Handy–Bessis bounds for a linear rotor in the potential −3 cos θ − 30 cos²θ, with M = 0

A linear rigid rotor at an angle θ to a field has H = J² + V, with V = −3 cos θ − 30 cos²θ, in units of its rotational constant. Its angular momentum about the field is M = 0, and J is not truncated. Bound the lowest level of this sector, E₀.

Bounds, including derived ones, are rounded outwards (lower ones down, upper ones up). Widths and widening factors come from the printed numbers, and keep two significant digits.

Let z = cos θ, with a prime for d/dz. The lowest state has no node, so μₜ = ∫zᵗψ dz are the moments of a positive measure. For a test function h, (H − E)h = R with
  R = (z² − 1)h″ + 2zh′ + (−30z² − 3z − E)h.
At E = E₀, ∫Rψ dz = 0. Taking h = zᵗ gives
  −30μₜ₊₂ − 3μₜ₊₁ + [t(t + 1) − E]μₜ − t(t − 1)μₜ₋₂ = 0
With μ₀ = 1, in terms of E and μ₁,
  μ₂ = (−E − 3μ₁)/30
  μ₃ = (E + 23μ₁ − 10Eμ₁)/300
  μ₄ = (−600 − 63E + 10E² − 249μ₁ + 60Eμ₁)/9000
  μ₅ = (600 + 183E − 20E² − 14991μ₁ − 1490Eμ₁ + 100E²μ₁)/90000
  μ₆ = (−121800 + 28851E + 2690E² − 100E³ + 103173μ₁ + 18960Eμ₁ − 900E²μ₁)/2700000

Their Hankel matrix must be positive, also when weighted by 1 − z². For instance,
  μ₂ − μ₁² = (−E − 3μ₁ − 30μ₁²)/30 ≥ 0
  μ₂μ₄ − μ₃² = (60E + 6E² − E³ + 180μ₁ + 30Eμ₁ − 3E²μ₁ − 84μ₁² + 120Eμ₁² − 30E²μ₁²)/27000 ≥ 0
Where that fails, some h has R > 0, which the integral above forbids at E₀. At E = −24,
  h = z⁴ − 1.6z³ + 1.2z² − 0.47z + 0.12
  h′ = 4z³ − 4.8z² + 2.4z − 0.47
  h″ = 12z² − 9.6z + 2.4
  R = −30z⁶ + 45z⁵ + 12.8z⁴ − 47.1z³ + 21.81z² − 2.98z + 0.48
R is positive for −1 < z < 1. As h > 0 too, the local energy E + R/h exceeds E, and E₀ > −24 (Barta).
At E = −23,
  h = z⁶ − z⁵ + 0.4z⁴ + 0.1z³ + 0.24z² − 0.15z + 0.0557
  h′ = 6z⁵ − 5z⁴ + 1.6z³ + 0.3z² + 0.48z − 0.15
  h″ = 30z⁴ − 20z³ + 4.8z² + 0.6z + 0.48
  R = −30z⁸ + 27z⁷ + 56z⁶ − 57.2z⁵ − 20.3z⁴ + 27.28z³ + 0.939z² − 4.5171z + 0.8011
R is positive for −1 < z < 1. Also h > 0, so E₀ > −23.
At E = −22.5,
  h = −z⁶ − 2z⁵ + 4z⁴ − 3.6z³ + 1.4z² − 0.7z + 0.181
  h′ = −6z⁵ − 10z⁴ + 16z³ − 10.8z² + 2.8z − 0.7
  h″ = −30z⁴ − 40z³ + 48z² − 21.6z + 2.8
  R = 30z⁸ + 63z⁷ − 178.5z⁶ − 9z⁵ + 168.8z⁴ − 67.4z³ − 11.43z² + 3.907z + 1.2725
R is positive for −1 < z < 1, with minimum 0.0087 at z ≈ 0.913. Here h changes sign at z ≈ 0.352. Kept only where h < 0, so that hR < 0, the test function is a trial state of energy below E, so E₀ < −22.5.
At E = −22.78,
  h = −z⁸ + 0.8z⁶ − 1.6z⁵ − 0.2z⁴ − 0.42z³ − 0.05z² − 0.2z + 0.0104
  h′ = −8z⁷ + 4.8z⁵ − 8z⁴ − 0.8z³ − 1.26z² − 0.1z − 0.2
  h″ = −56z⁶ + 24z⁴ − 32z³ − 2.4z² − 2.52z − 0.1
  R = 30z¹⁰ + 3z⁹ − 118.78z⁸ + 45.6z⁷ + 118.624z⁶ − 71.248z⁵ − 29.796z⁴ + 23.5424z³ + 1.249z² − 2.4672z + 0.336912
R is positive for −1 < z < 1, with minimum 3.0×10⁻⁴ at z ≈ 0.688. Here h changes sign at z ≈ 0.0511, so E₀ < −22.78.
The table has the best bounds found as more moments are used, each with an exactly checked h. Diagonalization guides the search for E. The interval's width is relative to the first excitation energy in this sector, E₁ − E₀ ≈ 5.38.

moments up to | matrix size | E₀ | width | seconds
z² | 2 | [−33.1, 0.2] | 6.2 | 0.02
z⁴ | 3 | [−26.7, −9.5] | 3.2 | 0.03
z⁶ | 4 | [−23.8, −16.7] | 1.3 | 0.04
z⁸ | 5 | [−22.96, −22.59] | 0.069 | 0.03
z¹⁰ | 6 | [−22.818, −22.783] | 0.0065 | 0.04
z¹² | 7 | [−22.8020, −22.7996] | 4.5×10⁻⁴ | 0.04
z¹⁴ | 8 | [−22.80088, −22.80075] | 2.4×10⁻⁵ | 0.05
z¹⁶ | 9 | [−22.8008166, −22.8008122] | 8.2×10⁻⁷ | 0.06
z²⁰ | 11 | [−22.80081437, −22.80081436] | 1.9×10⁻⁹ | 0.1

With moments up to z⁸: leaving out the matrix weighted by 1 − z² widens the interval to [−72.1, −18.3], by a factor of 150.

E₀ is concave in the coefficient of z² in V, with slope ⟨z²⟩. The same method gives E₀ ≥ −23.6239732 at −31 and E₀ ≥ −21.9804738 at −29. The chords to E₀ ≤ −22.80081436 at −30 put ⟨z²⟩ in [0.8203, 0.8232], and diagonalization gives 0.8218.

Perturbation theory about the free rotor multiplies its lowest state by 1 + h₁ + h₂ + …, with
  h₁ = 1.5z + 5z²
  h₂ = (90z + 89z² + 60z³ + 90z⁴)/12
Its partial sums, of the terms as rounded, compare with the best bounds on E₀ as follows.

order | energy term | sum | (sum − nearer bound)/(E₁ − E₀)
0 and 1 | −10 | −10.00 | 2.4
2 | −89/6 ≈ −14.83 | −24.83 | −0.38
3 | −1430/63 ≈ −22.70 | −47.53 | −4.6
4 | ≈ −28.17 | −75.70 | −9.8
5 | ≈ −29.89 | −105.59 | −15

Let E* be the lowest level for M = 1. With test functions (1 − z²)^(1/2) h,
  R = (z² − 1)h″ + 4zh′ + (−30z² − 3z + 2 − E)h
  −30μₜ₊₂ − 3μₜ₊₁ + [(t + 1)(t + 2) − E]μₜ − t(t − 1)μₜ₋₂ = 0
  μ₂ = (2 − E − 3μ₁)/30
  μ₃ = (−2 + E + 63μ₁ − 10Eμ₁)/300
  μ₄ = (−354 − 143E + 10E² − 549μ₁ + 60Eμ₁)/9000
At E = −13.2,
  h = z⁶ + 0.2z³ + 0.4z² + 0.004z + 0.058
  h′ = 6z⁵ + 0.6z² + 0.8z + 0.004
  h″ = 30z⁴ + 1.2z + 0.8
  R = −30z⁸ − 3z⁷ + 69.2z⁶ − 6z⁵ − 42.6z⁴ + 5.32z³ + 8.328z² − 1.2972z + 0.0816
R is positive for −1 < z < 1, with minimum 0.0071 at z ≈ 0.697. Also h > 0, so E* > −13.2.
At E = −12.1,
  h = −z⁶ − 5z⁵ + 2z⁴ − 2z³ − 0.4z² − z + 0.166
  h′ = −6z⁵ − 25z⁴ + 8z³ − 6z² − 0.8z − 1
  h″ = −30z⁴ − 100z³ + 24z² − 12z − 0.8
  R = 30z⁸ + 153z⁷ − 113.1z⁶ − 216.5z⁵ + 132.2z⁴ + 67z³ − 35.62z² − 6.598z + 3.1406
R is positive for −1 < z < 1, with minimum 0.044 at z ≈ 0.794. Here h changes sign at z ≈ 0.151, so E* < −12.1.
Moments up to z²⁰ put E* in [−12.70561237, −12.70561235], and E* − E₀ in [10.09520199, 10.09520202].